Glauber dynamics of the hard-core gas on the dice lattice

Every site of the dice lattice (each hub site has 6 neighbours; each rim site has 3 neighbours) has a particle (●) or none (○). A configuration's weight has a factor 0 per bond with both ends occupied, 1/4 per particle on hub sites and 3 per particle on rim sites. At rate 1 each site is redrawn given the rest. Bound the generator's least nonzero decay rate Δ, for all large periodic systems whose sides are multiples of 6 cells.

All bounds and ranges are rounded outwards (lower limits down, upper ones up). The percentage width comes from the printed bounds.

Dobrushin's bound. A one-site difference between two coupled copies heals at rate 1. It spreads to a neighbour no faster than its influence, the total variation by which it changes that neighbour's law. So Δ ≥ 1 − Σ influence. Throughout, outside neighbours are treated as independent, even if shared or adjacent, which only adds cases. A site's law, as one neighbour (the partner) changes, with one row for each value of its odds:
other neighbours | odds ●:○ without the partner | P(●) if the partner is ●, ○ | influence
hub site:
●●●●● | 0:1 | 0, 0 | 0
○○○○○ | 1:4 | 0, 1/5 | 1/5
rim site:
●● | 0:1 | 0, 0 | 0
○○ | 3:1 | 0, 3/4 | 3/4
Here weighting hub and rim sites 3:1 multiplies each term by the neighbour's weight over the site's, and 1 − max(2·3/4, 9·1/5) is −4/5, so it fails.

Pairs. Minus the generator is a sum H of projectors hₓ = 1 − (conditional average over site x), which commute unless adjacent, so H² ≥ H + Σ{h,h′} over bonds. Also {h,h′} ≥ −c(th + h′/t) for any t > 0, with c the two sites' maximal correlation given the rest. The largest distinct values:
their odds without each other | joint weights | c²
1:4, 3:1 | [[0,1], [12,4]] | 12²/(1·16·12·5) = 3/20
So c ≤ 0.3873. Then weighting hub and rim sites 7:5 multiplies each term by the neighbour's weight over the site's, and 1 − max((30/7)·0.3873, (21/5)·0.3873) is about −0.66, so it fails.

Clusters. A semidefinite program shares the products in H² among the bonds and the connected sets of k sites, so that each set's Σb{h,h′} + Σah is ≥ 0 for every boundary. Then Δ ≥ 1 − Σa, summed over the sets that contain a site.
k | shapes | boundary cases | Δ ≥ (each a constant) | Δ ≥ (each a depends on the neighbours) | unknowns in the latter | seconds
2 | 1 | 3 | fails (≈ −0.64) | fails (≈ −0.64) | 2 | 0.01
3 | 2 | 13 | fails (≈ −0.16) | fails (≈ −0.16) | 10 | 0.03
4 | 4 | 37 | 0.0511 | 0.0511 | 25 | 0.08
5 | 7 | 120 | 0.179 | 0.179 | 68 | 0.5
Without the positive products of non-neighbours, k = 5 gives none.

Upper bound. Δ ≤ ⟨H²⟩/⟨H⟩ for any test function. Take Σεₓuₓ, with u = 1, 0 on ●, ○ and ε alternating in sign, of size 4:1 on hub and rim sites. With dₓ = hₓuₓ, the ratio is 1 + 2Σ_bonds Re(ε*ε′)⟨dd′⟩/Σ_sites |ε|²⟨d²⟩. Each average lies between its extremes over all boundary conditions of a surrounding patch:
patch | ⟨d²⟩ hub | ⟨d²⟩ rim | ⟨dd′⟩ | Δ ≤
9 sites (0.02 s) | 0 to 0.0631 | 0.151 to 0.188 | 0 to 0.0353 | 1.00
14 sites (0.04 s) | 0.000048 to 0.000169 | 0.151 to 0.188 | 0.000035 to 0.000084 | 0.996
20 sites (0.8 s) | 0.000048 to 0.000169 | 0.185 to 0.188 | 0.000035 to 0.000084 | 0.996
Where the ranges allow a ratio of 1 or more, the bound comes from u on a single site, whose ratio is exactly 1. Per cell, the last is 1 + (−48·0.000035)/(16·0.000169 + 2·0.188). So 0.179 ≤ Δ ≤ 0.996, a width of 82% of the upper bound.